Building a superpotential for a donor with a Gaussian central cell in four dimensions, one function at a time

In the continuum in four dimensions, H = −½∇² + V(r) in atomic units, with V(r) = −1/r − 8e^(−r²). Bound the lowest level E with ℓ = 0 and with ℓ = 2 by factorizing H. Errors are relative to the binding energy.

Bounds are rounded outwards (lower ones down, upper ones up). Errors come from the printed numbers, unless stated otherwise.

For ℓ = 0 and any φ(r), let A = d/dr − 3/(2r) + φ. On reduced radial functions H = ½A†A + L, where L = V + ½(φ′ + 3φ/r − φ²), so E ≥ inf L (Barta), as A†A ≥ 0. If the solution of Au = 0 has a finite norm and energy, it gives the upper bound ⟨L⟩. Maximizing inf L is a convex problem. Of 27 candidate terms, each step adds the one that does best and can be rounded and proved in interval arithmetic, with near ties going to the shorter formula. A few of the others, picked by rank, are compared with it, using unrounded and uncertified optima. The tables give each step's bounds, L at a few radii, and the time to round and prove the lower bound. Errors are measured from the middle of the node count's interval.

1. Alone, a constant leaves an error of 32%. Using 1/(2 + r) instead would make it 1.5 times as large, and using e^(−0.5r) instead would make it 1.6 times as large. With φ = 2.4, L = 2.6/r − 2.88 − 8e^(−r²) ≥ −4.14, tightest at r ≈ 0.62. Here u = r^(3/2) exp(−2.4r).
2. Adding r e^(−0.25r²) removes 98% of the error. That gain would be 82% as large with r e^(−0.5r), 48% with r/√(0.25 + r²) and under 1% with 1/r. With φ = 0.67 + 2.739r e^(−0.25r²), L = 0.005/r − 0.22445 + 5.478e^(−0.25r²) − 1.83513r e^(−0.25r²) − 0.68475r²e^(−0.25r²) − 3.7510605r²e^(−0.5r²) − 8e^(−r²) ≥ −3.152, tightest at r ≈ 0.56 and 1.3. Here u = r^(3/2) exp(5.478e^(−0.25r²) − 0.67r).
3. Adding r e^(−5r) removes 53% of the error. That gain would be 63% as large with r/(0.04 + r²), 9.5% with 1/√r and 6.2% with r/√(0.04 + r²). With φ = 0.76 + 2.627r e^(−0.25r²) − 1.1r e^(−5r), L = 0.14/r − 0.2888 + 5.254e^(−0.25r²) − 1.99652r e^(−0.25r²) − 0.65675r²e^(−0.25r²) − 3.4505645r²e^(−0.5r²) − 2.2e^(−5r) + 3.586r e^(−5r) + 2.8897r²e^(−r(5 + 0.25r)) − 8e^(−r²) − 0.605r²e^(−10r) ≥ −3.14, tightest at r ≈ 0.23, 0.65 and 1.2.

A validated node count gives −3.12924 < E < −3.12923.
step | lower | error | upper | error | L(0.2) | L(0.45) | L(0.74) | L(1.1) | L(2) | time
1 | −4.14 | 32% | −2.98 | 4.8% | 2.43 | −3.64 | −3.99 | −2.90 | −1.73 | 7 ms
2 | −3.152 | 0.73% | −3.1264 | 0.091% | −3.000 | −3.143 | −3.141 | −3.140 | −2.742 | 30 ms
3 | −3.14 | 0.34% | −3.1267 | 0.081% | −3.137 | −3.133 | −3.138 | −3.137 | −2.735 | 80 ms

Refitting without one term multiplies the final unrounded error by ∞ (a constant), 27 (r e^(−0.25r²)) and 2.1 (r e^(−5r)).

For ℓ = 2, L = V + ½(φ′ + 7φ/r − φ²).

1. Alone, 1/r leaves an error of 36%. Using 1/√r instead would make it 1.6 times as large, and using e^(−0.2r) instead would make it 1.9 times as large. With φ = 3/r, L = 4.5/r² − 1/r − 8e^(−r²) ≥ −0.0556, tightest at r ≈ 9.0.
2. Adding r/√(400 + r²) removes 79% of the error. That gain would be 94% as large with r/(400 + r²). With φ = 1.91/r + 0.28r/√(400 + r²), L = 3.90595/r² − 1/r + 0.5852/√(400 + r²) − 0.0392r²/(400 + r²) − 0.14r²/(400 + r²)^(3/2) − 8e^(−r²) ≥ −0.044, tightest at r ≈ 9.4 and 54. Here u = r^(1.59) exp(−0.28√(400 + r²)).
3. Adding e^(−0.2r) removes 63% of the error. That gain would be 53% as large with r e^(−0.04r²). With φ = 3/r + 0.216r/√(400 + r²) − 0.7e^(−0.2r), L = 4.5/r² − 1/r − 0.35e^(−0.2r)/r + 0.07e^(−0.2r) − 0.245e^(−0.4r) + 0.216/√(400 + r²) + 0.1512r e^(−0.2r)/√(400 + r²) − 0.023328r²/(400 + r²) − 0.108r²/(400 + r²)^(3/2) − 8e^(−r²) ≥ −0.042, tightest at r ≈ 7.9 and 18.

A validated node count gives −0.04085 < E < −0.04084.
step | lower | error | upper | error | L(4) | L(9) | L(13) | L(19) | L(30) | time
1 | −0.0556 | 36% | u ∉ L² | – | 0.0312 | −0.0556 | −0.0503 | −0.0402 | −0.0283 | 10 ms
2 | −0.044 | 7.7% | −0.0391 | 4.3% | 0.0210 | −0.0439 | −0.0427 | −0.0416 | −0.0426 | 50 ms
3 | −0.042 | 2.8% | not found | – | −0.0033 | −0.0418 | −0.0415 | −0.0419 | −0.0401 | 70 ms

At step 3 the dual optimum (uncertified), the lowest-energy distribution that these terms can't rule out, puts probabilities 0.44 and 0.56 at r ≈ 7.80 and 17.9. Its ⟨r⟩ ≈ 13.5 and ⟨V⟩ ≈ −0.0877 compare with the true 14.0 and −0.0819.

These factorizations alone put the excitation energy between 3.084 and 3.101.